The Hartree–Fock weight in HSCu, from energy moments

HSCu lies in the yz plane, with z pointing from S to Cu and H on the +y side. It has S–H = 1.36 Å, S–Cu = 2.14 Å and ∠HSCu = 93°. Ĥ is the Coulomb Hamiltonian of 6 electrons (40 more are frozen) in 10 orbitals: 16a′² 17a′² 6a″² of Hartree–Fock (RHF) in def2-TZVP, and the span of their 7 most occupied MP2 natural virtuals. Its rounded integrals define a finite-basis problem, not the continuum one. Energies are in mEh, with totals counted from E(RHF) = −2037.078 Eh. The Fock levels are 16a′ −462 (57% on S), 17a′ −346 (80% on S), 6a″ −318 (98% on S), 18a′ 347, 19a′ 403, 7a″ 501, 20a′ 502, 8a″ 591, 21a′ 595 and 9a″ 641. Percentages are uncertified weights of orbitals on atoms and, below, of vectors in excitations i → a of the RHF determinant (only the largest are listed).

ψ is the lowest of 2510 ¹A′ states (in Cs), with energy E₀. Bound w = |⟨Φ|ψ⟩|², for the RHF determinant Φ, from its Lanczos coefficients a_k (diagonal) and b_k, which encode its energy moments, and a sharp floor under the second level. Bounds are rounded outwards. Widths are taken from the printed bounds; other table entries, intermediate steps and diagnostics use unrounded values.

As exceptions, (V/D)², the share of the variance and the share of the slack come from the printed numbers.

The second ¹A′ level (71% 17a′ → 18a′), rounded down, is β = 336. A verified Cholesky factorization of Ĥ − β plus a rank-one term proves that only ψ lies below it (this step needs the whole matrix, and is not timed below). So w is Φ's whole weight below 336. These are the heaviest excitations in ψ, each with the norm V and mean energy D of its part of ĤΦ, and the first-order weight (V/D)² (all uncertified):
excitation | coupling V | energy D | (V/D)² | weight in ψ
17a′ 6a″ → 18a′ 7a″ | 87 | 1004 | 0.0075 | 0.0045
16a′ 17a′ → 18a′ 20a′ | 99 | 1182 | 0.0070 | 0.0037
17a′² → 18a′² | 61 | 817 | 0.0056 | 0.0033
17a′ 6a″ → 20a′ 8a″ | 84 | 1234 | 0.0046 | 0.0027
17a′ 6a″ → 7a″ 21a′ | 90 | 1265 | 0.0051 | 0.0027

Their V² make up 27% of the variance, b₁² = 364.44². With a₁ = 0, Cantelli's inequality gives w ≥ 336²/(336² + 364.44²) ≈ 0.459. Next, a₂ = 1486.80, so the Ritz values are 743.4 ∓ √(743.4² + 364.44²) = −84.53 and 1571.33. As E₀ is below the first, averaging (Ĥ − 1571.33)² in Φ gives w ≤ (364.44² + 1571.33²)/1655.86² ≈ 0.949 (Gauss). For the other side, the pivots of the Lanczos matrix minus β start from d₁ = −336, with d₂ = 1486.80 − 336 + 364.44²/336 = 1546.1. Closing the chain with a* = β + b₂²/d₂ = 336 + 459.68²/1546.1 = 472.7 makes β an eigenvalue, with the levels −107.9, 336 and 1731.4 (Gauss–Radau) and the lowest eigenvector (1, −0.2961, 0.2344). No spectrum with these moments has less weight below β (Chebyshev–Markov–Stieltjes), so w ≥ 1/(1 + 0.2961² + 0.2344²) ≈ 0.875.

Repeating this for 7 steps (31 ms to find a_k and b_k), the lowest levels also enclose E₀ (Lehmann, Ritz). The last column uses the uncertified w = 0.93915:
k | a_k | b_k | d_k | a* | E₀ ≥ | E₀ ≤ | w ≥ | w ≤ | width/(1 − w)
1 | 0 | 364 | −336 | −59 | −395.3 | 0 | 0.459 | 1 | 8.9
2 | 1487 | 460 | 1546 | 473 | −108.0 | −84.5 | 0.875 | 0.949 | 1.2
3 | 2470 | 793 | 1997 | 651 | −91.3 | −88.9 | 0.9324 | 0.9421 | 0.16
4 | 1889 | 1101 | 1238 | 1315 | −90.28 | −89.61 | 0.9369 | 0.9404 | 0.058
5 | 2830 | 955 | 1516 | 938 | −89.97 | −89.82 | 0.93868 | 0.93958 | 0.015
6 | 2066 | 1121 | 1128 | 1449 | −89.917 | −89.873 | 0.93899 | 0.93932 | 0.0054
7 | 2522 | 972 | 1073 | 1217 | −89.904 | −89.892 | 0.93909 | 0.93920 | 0.0018

At k = 3, 70% of the slack is in the lower bound, whose spectrum puts 0.014 at 336. The true second level has 2.3×10⁻⁵, and the heaviest excited levels have 0.0025 at 1402 (7.2% 17a′ 6a″ → 8a″ 21a′), 0.0032 at 1541 (15% 16a′² → 8a″ 9a″) and 0.0025 at 1575 (4.6% 16a′² → 8a″ 9a″), uncertified. Lowering β to 123 or −5 would leave w ≥ 0.912 or 0.802. Knowing E₀ = −89.90 would give Eckart's w ≥ 336/425.90 ≈ 0.788, and Gordon's w ≤ 1/(1 + (89.90/364.44)²) ≈ 0.943, and then [0.9309, 0.9402] at k = 2, [0.9381, 0.9394] at k = 3 and [0.93886, 0.93923] at k = 4.

Varying ∠HSCu, with new orbitals each time:
∠HSCu | b₁ | a₂ | b₂ | β | w ≥ (Cantelli) | w at k = 2 | w later | heaviest excitation
93° | 364 | 1487 | 460 | 336 | 0.459 | [0.875, 0.949] | [0.9369, 0.9404] at k = 4 | 0.45% 17a′ 6a″ → 18a′ 7a″
120° | 359 | 1485 | 453 | 323 | 0.447 | [0.875, 0.951] | [0.9381, 0.9418] at k = 4 | 0.38% 16a′ 17a′ → 18a′ 20a′
140° | 361 | 1489 | 453 | 300 | 0.408 | [0.867, 0.950] | [0.9376, 0.9415] at k = 4 | 0.45% 17a′ 6a″ → 19a′ 7a″
160° | 367 | 1498 | 454 | 277 | 0.363 | [0.857, 0.950] | [0.9365, 0.9407] at k = 4 | 0.46% 17a′ 6a″ → 19a′ 7a″